30 bosons on Haldane's sphere at 2l = 8 with V₀ repulsion

N = 30 bosons share the 9 orbitals of one Landau level on a sphere, a finite shell with l = 4. That is the value 2l = (1/3) N − 2 of the Read–Rezayi ν = 3 state. With n_m the number of pairs of angular momentum 2l − m (m even), and Haldane's pseudopotentials V_m as coefficients,
H = n₀.
Bound the ground-state energy E.

Bounds are rounded outwards (lower ones down, upper ones up), and the certificate's constant down. Gaps come from the printed numbers, and the shares of the excess are rounded to sum to 100%.

The 5 numbers n_m ≥ 0 sum to 435. Spread evenly over the pair states they give 164.33, the mean energy of all 4.9×10⁷ states. The occupations 7 0 0 0 17 0 0 0 6 of the L_z orbitals give E ≤ 104.79. An unrestricted condensate (60 ms) gives E ≤ 109.24. The best vector in 684,572 occupation states (90 s) gives E ≤ 95.27. Gaps to the best upper bound are given as shares of the 69.06 gained below that mean.

Minimizing ⟨H⟩ over mean n_m, under conditions that every state obeys, bounds E from below. The rank-k density multipole has the square G_k = 30 + 2 Σ R_k(m) n_m ≥ 0, where the 6j symbol in R_k(m) = 9(−1)^m{4 4 8−m; 4 4 k} makes it a polynomial in x = (8 − m)(9 − m)/40 − 1: R₁ = x, R₂ = (120 x² + 3 x − 40)/77.
The G_k with k ≤ 1 leave the bound at the trivial 0.
With G₁ and G₂ alone, the minimum 73.88 has n₀ = 665/9, n₂ = 820/3 and n₈ = 790/9, where R₂ ≈ 0.509, −0.514, 1.000 and G₁ = G₂ = 0. Dually, with rounded multipliers, every V_m ≥ 0.2098 + 0.6852 R₁ + 0.4753 R₂, and Σ R_k n_m ≥ −15, so E ≥ 435·0.2098 − 15·1.1605 ≥ 73.85.
With G₁, …, G₃ alone, the minimum 90.31 has n₀ ≈ 90.31, n₂ ≈ 215.45, n₄ ≈ 33.78 and n₆ ≈ 95.45, where R₃ ≈ 0.255, −0.155, 0.474, −0.217 and G₁ = G₂ = G₃ = 0. Dually, again with rounded multipliers, every V_m ≥ 0.2509 + 0.5632 R₁ + 0.4786 R₂ + 0.2154 R₃, so E ≥ 435·0.2509 − 15·1.2572 ≥ 90.28.
Each row gives the bound, and the multipole that its minimum violates most, both from unrounded n_m.
conditions | E ≥ | gap | worst multipole | time
G_k, k ≤ 1 | 0.00 | 138% | G₂ = −368 | <1 ms
G_k, k ≤ 2 | 73.88 | 31% | G₃ = −192 | <1 ms
G_k, k ≤ 3 | 90.31 | 7.2% | all ≥ 0 | <1 ms

A rounded certificate for the full linear program subtracts
0.282 G₁ + 0.239 G₂ + 0.108 G₃
from H, leaving the constant −18.87000 and pair energies ≥ 0.25047. So E ≥ 435·0.25047 − 18.87000 ≥ 90.08. The best trial state's excess of 5.19 over that sits, by unrounded values, in G₃ (53%), G₂ (31%), n₈ (6%) and G₁ (6%), with the other 4% in smaller terms. The unrounded certificate, which isn't printed, proves the stronger 90.31.

In all, 90.31 ≤ E ≤ 95.27, with the lower bound from the unrounded certificate.

The mean n_m at each optimum, and the structure factor from all the unrounded n_m (uncertified):
m | x | spread evenly | linear program | best trial
0 | 0.80 | 164.33 | 90.31 | 95.27
2 | 0.05 | 125.67 | 215.45 | 198.85
4 | −0.50 | 87.00 | 33.78 | 57.08
6 | −0.85 | 48.33 | 95.45 | 77.94
8 | −1.00 | 9.67 | 0 | 5.86
G_k/30 for k = 1, …, 8, linear program: 0, 0, 0, 5.29, 9.31, 1.59, 4.27, 4.54.
Best trial: 0.03, 0.23, 0.85, 5.12, 7.51, 2.91, 4.13, 4.48.

Adding ⟨H⟩ ≤ 95.27 and extremizing each quantity proves that every ground state has 186.69 ≤ ⟨n₂⟩ ≤ 217.54, 34.84 ≤ ⟨G₅⟩ ≤ 280.55 and G₁ ≤ 17.6. As L(L + 1) = 20 G₁, its angular momentum is L ≤ 18, out of a possible 120.